A Delsarte–Yudin test of an eigenspace embedding of the affine polar graph VO⁺(6, 2) with all antipodes as a ground state of 1/r on S²⁷

N = 128 classical particles lie on the unit sphere in ℝ²⁸, and r is the chord between two. The energy E sums 1/r over all 8128 pairs, and E₀ is its minimum. The candidate is the vertices of the affine polar graph VO⁺(6, 2), which is distance-regular with intersection array {35, 16; 1, 20}, projected on the eigenspace −5 of its adjacency matrix and normalized, together with their negatives.

Bounds are rounded outwards (lower ones down, upper ones up). Unlike other decimals, differences from a bound (also as percentages) use its printed value.

A vertex has 35, 28 others at graph distances 1, 2. The eigenvalue equation for the inner products t_i at distance i reads 35t₁ = −5, 1 + 18t₁ + 16t₂ = −5t₁, so they are −1/7, 1/7. Their squares sum to 16/7 over all vertices, which confirms the dimension 64/(16/7) = 28. The negatives repeat each count with the opposite sign.

With t = x·y = 1 − r²/2, a pair has f(t) = 1/(2 − 2t)^(1/2). The zonal polynomials of S²⁷ are P₁ = t, P₂ = (28t² − 1)/27, P₃ = (10t³ − t)/9, P₄ = (320t⁴ − 60t² + 1)/261, … Decimals are calculated from unrounded values, and then rounded.
t | partners n | f | P₂ | P₃ | P₄
−1 | 1 | 0.5 | 1 | −1 | 1
−1/7 | 63 | 0.6614378 | −1/63 | 13/1029 | −73/208887
1/7 | 63 | 0.7637626 | −1/63 | −13/1029 | −73/208887
So E/N = ½ Σ n f = 45.14381. The candidate's structure factors S_k = 1 + Σ n P_k are S₁ = 0, S₂ = 0, S₃ = 0, S₄ = 19456/9947, so it's a 3-design. Any configuration's S_k are sums of squares, and for h = Σ c_k P_k,
2E/N = 128c₀ − h(1) + Σ n (f − h) + Σ_(k≥1) c_k S_k.
A bound needs h ≤ f and c₁, c₂, … ≥ 0.

Interpolating f at its own −1, −1/7, −1/7, 1/7, 1/7 gives Newton coefficients 0.5, 0.1883441, 0.1178741, 0.1074307, 0.1057284, and h = 0.7170503 + 0.3763046 P₁ + 0.2784564 P₂ + 0.2054368 P₃ + 0.08623474 P₄. It proves E₀/N ≥ 45.0594, and misses the candidate by (c₄S₄)/2 ≈ 0.084.

In an ideal 3-design, the 127 partners would have Σt = −1, Σt² = 25/7, Σt³ = −1. Gauss quadrature puts them at the roots of 77t² + 21t − 2, that is at −0.3475, 0.0748, with weights 24.85, 102.15. Let h touch f nearby. The divided differences of f at −1/3, −1/3, 1/10, 1/10 are
order 0: 0.6123724, 0.6123724, 0.745356, 0.745356
order 1: 0.2296397, 0.3068851, 0.4140867
order 2: 0.1782588, 0.2473881
order 3: 0.1595293
Newton's products expand as
t + 1/3 = 1/3 + P₁
(t + 1/3)² = 37/252 + (2/3) P₁ + (27/28) P₂
(t + 1/3)²(t − 1/10) = 23/2520 + (13/90) P₁ + (153/280) P₂ + (9/10) P₃
So h = 0.7165479 + 0.371522 P₁ + 0.2590638 P₂ + 0.1435764 P₃. The slack f − h = (t + 1/3)²(t − 1/10)² f⁽⁴⁾(ξ)/24 is nonnegative, like every derivative of f. Hence E₀/N ≥ (128c₀ − h(1))/2 ≈ (128 × 0.7165479 − 1.49071)/2, and
45.1137 ≤ E₀/N ≤ 45.1439.

These bounds differ by 0.0302, which is 7.4% of the 0.410 saved over random positions. Of the slack, 65.6% comes from t = −1, 27.5% from t = −1/7 and 6.9% from t = 1/7. The candidate is not a ground state: numerical descent reaches a verified E/N ≤ 45.1206, which is below the candidate's E/N by 0.0232, or 77% of the gap. So 45.1137 ≤ E₀/N ≤ 45.1206.

Lower degrees give 44.72 (degree 1, contacts at −0.008) and 44.98 (degree 2, contacts at −1, 0.02).